Rydberg blockade on an 18-site fragment of the face-centred cubic lattice, at detuning Δ = 0

Among 18 atoms, the blockaded pairs are 1–3, 1–5, 1–6, 1–8, 2–4, 2–6, 2–7, 2–9, 3–5, 3–8, 4–7, 4–9, 5–8, 5–12, 6–8, 6–9, 6–13, 7–9, 7–14, 10–12, 10–13, 10–15, 10–17, 11–13, 11–14, 11–16, 11–18, 12–15, 12–17, 13–17, 13–18, 14–16, 14–18, 15–17, 16–18. No such pair may be doubly excited. In units of half the Rabi frequency, H = −Σ σˣᵢ − Δk on the allowed configurations, where k counts excited atoms and Δ = 0. Bound the lowest energy E₀.

Bounds, including those on Hψ/ψ, ⟨k⟩ and the cliques' levels, are rounded outwards (lower ones down, upper ones up). Widths come from the printed bounds.

Keeping the blockade only inside the cliques {1,3,5,8}, {2,4,7,9}, {6,13}, {10,12,15,17}, {11,14,16,18} enlarges the space, which can only lower the energy. Each clique is then a superatom whose drive grows as √size, with lowest level −√4 = −2 and −√2 > −1.415, so E₀ ≥ −4×2 − 1.415 = −9.415.

Off-diagonal elements are ≤ 0, so E₀ ≥ min Hψ/ψ for any ψ > 0 (Barta). The N(k) configurations with k excitations leave at most F(k) atoms free to be excited. Take ψ = 0.54ᵏ. Then Hψ/ψ (last column) is lowest for an excited set that leaves the most free:
k | N | such a set | its free atoms | F | −k/0.54 − 0.54F ≥
0 | 1 | {} | {1…18} | 18 | −9.72
1 | 18 | {3} | {2,4,6,7,9…18} | 14 | −9.42
2 | 118 | {3,4} | {6,10…18} | 10 | −9.11
3 | 340 | {3,4,6} | {10,11,12,14…18} | 8 | −9.88
4 | 393 | {1,12,13,16} | {2,4,7,9} | 4 | −9.57
5 | 98 | {1,2,12,13,14} | {} | 0 | −9.26
So this ψ gives E₀ ≥ −9.88. From above, ψ = 0.5ᵏ weights the rows by N×0.25ᵏ ≈ 1, 4.50, 7.38, 5.31, 1.54, 0.0957. The unrounded weights give ⟨k⟩ ≥ 2.109, so E₀ ≤ −(2/0.5)⟨k⟩ ≤ −8.43.

Now let ψ be any function of k. Barta gives E₀ ≥ −9.5 if every ratio r(k) = ψ(k+1)/ψ(k) has F(k)r(k) ≤ 9.5 − k/r(k−1). Rounding each down:
  r(0) = 9.5/18 → 0.527
  r(1) = (9.5 − 1/0.527)/14 → 0.543
  r(2) = (9.5 − 2/0.543)/10 → 0.581
  r(3) = (9.5 − 3/0.581)/8 → 0.542
  r(4) = (9.5 − 4/0.542)/4 → 0.529
and finally 9.5 − 5/0.529 ≈ 0.048 ≥ 0. This is a tridiagonal eigenproblem with squared off-diagonals (k+1)F(k) = 18, 28, 30, 32, 20. Rayleigh's upper bound replaces F(k) by its mean (k+1)N(k+1)/N(k), giving 18, 2²×118/18 ≈ 26.2, 3²×340/118 ≈ 25.9, 4²×393/340 ≈ 18.5, 5²×98/393 ≈ 6.23.

Or each excited atom brings its own factor:
atoms | neighbours | factor | true occupation ≈
3, 4, 15, 16 | 3: {1,5,8} | 0.5 | 0.17
1, 2, 8, 9, 10, 11, 17, 18 | 1: {3,5,6,8} | 0.5 | 0.09
5, 7, 12, 14 | 5: {1,3,8,12} | 0.5 | 0.11
6, 13 | 6: {1,2,8,9,13} | 0.71 | 0.13
Of the 968 configurations, none is worse than the first of these three:
  none excited, all free: −16×0.5 − 2×0.71 ≥ −9.420
  {3} excited, {2,4,6,7,9…18} free: −1/0.5 − 12×0.5 − 2×0.71 ≥ −9.420
  {3,12} excited, {2,4,6,7,9,11,13,14,16,18} free: −2/0.5 − 8×0.5 − 2×0.71 ≥ −9.420
So E₀ ≥ −9.420, against −9.88 with one factor.

Barta's and Rayleigh's bounds, each optimized separately, with parameters counted after symmetry and widths relative to the 8.4973 that driving provably gains:
  ψ(k), from the two tridiagonal eigenvalues (5 parameters): [−9.4948, −8.4442], 12%
  a factor per excited atom (4 parameters): [−9.4143, −8.4711], 11%
  × a function of k (8 parameters): [−9.0928, −8.4752], 7.3%
  × a factor per free atom (11 parameters): [−8.6052, −8.4962], 1.3%
  × second-neighbour pair factors (15 parameters): [−8.5754, −8.4964], 0.93%
  eigenvector (all 968 configurations): [−8.4974, −8.4973]

Eigenvectors also give E₀ ≥ −7.982 at Δ = −0.25 and −9.0548 at 0.25. By concavity in Δ, the ground state's ⟨k⟩ lies between 4(8.4973 − 7.982) = 2.0612 and 4(9.0548 − 8.4973) = 2.23.